Proving the ground-state spin of a linear bridge between formally t₂g³ and t₂g⁴ ions as the crystal field varies

The cluster has eight orbitals and 11 electrons, with model parameters in eV:
- ion A: orbitals xz, yz and xy at ε = −9; U = 6, J = 1
- ligand L: orbitals x and y at ε = 0; no interaction
- ion B: orbitals xz, yz and xy at ε = −11, with xz and yz raised by 1; U = 6, J = 1
Each atom has Σ εᵢnᵢ + U Σ nᵢ↑nᵢ↓, plus Kanamori's (U − 5J/2)nᵢnⱼ − 2J Sᵢ·Sⱼ + J(c†ᵢ↑c†ᵢ↓cⱼ↓cⱼ↑ + h.c.) for each pair of its orbitals. The hopping −t Σσ (c†ᵢσ cⱼσ + h.c.) has t = 0.9 for A(xz)–L(x), A(yz)–L(y), B(xz)–L(x) and B(yz)–L(y).

Let H(λ) be this Hamiltonian with λ eV added to the levels of A(xz) and B(xz). E(S) is the finite model's lowest energy with 11 electrons and total spin S. Which spin is lowest at each point of 3 ≤ λ ≤ 5?

Lower bounds are rounded down, intervals where the spin is proved are rounded inwards, and those that contain a crossing outwards. Percentages come from the printed intervals.

Values on a grid prove nothing in between, but each E is a minimum of functions linear in λ, and so is concave. It therefore lies above the chord through any two lower bounds, between their points, and below the straight line ⟨H(λ)⟩ of any one trial state, whose slope is that state's occupation of the raised orbitals. The lower bounds below come from verified Cholesky factorizations (the numbers of multiplets are 1008 for S = 1/2 and 504 for S = 3/2; 1.9 s in all), and the lines from the lowest state at each point, rounded upwards.

λ | E(1/2) ≥ | line above E(1/2) | E(3/2) ≥ | line above E(3/2) | other spins ≥
3 | −31.4646 | −37.5269 + 2.0208λ | −31.7303 | −35.024 + 1.098λ | −31.4429
3.5 | −31.0820 | −31.627 + 0.1558λ | −31.1856 | −34.9719 + 1.0819λ | −30.4337
3.61 | −31.0652 | −31.6051 + 0.1496λ | −31.0667 | −34.9614 + 1.0789λ | −30.2118
5 | −30.8991 | −31.3768 + 0.0956λ | −29.5874 | −34.8499 + 1.0526λ | −27.4111

The lines above E(3/2) from λ = 3 and 3.5 meet at λ ≈ 3.236025, at a height of −31.4708. The nearest rival chord, under E(1/2), is at −31.2840 there and clears both ends too, so S = 3/2 on that whole interval. Between λ = 5 and 3.61, the chord under E(3/2) minus the line −31.3768 + 0.0956λ above E(1/2) goes from 1.3114 to −0.035016, which gives S = 1/2 from 5 down to 3.647. The points were chosen one at a time, each near the middle of a long stretch that was still open. Using every interval's chords and the lines from its two ends, they decide this much:

point added | proved | share of the range left open
3 and 5 | S = 3/2 on (3, 3.32); S = 1/2 on (3.66, 5) | 17%
3.5 | S = 3/2 on (3, 3.6075); S = 1/2 on (3.6143, 5) | 0.34%
3.61 | S = 3/2 on (3, 3.61142); S = 1/2 on (3.61182, 5) | 0.020%

The quartet and the doublet cross somewhere in 3.61142 ≤ λ ≤ 3.61182. At λ = 3.61 their lines' slopes are 1.0789 and 0.1496, so raising λ favours the doublet.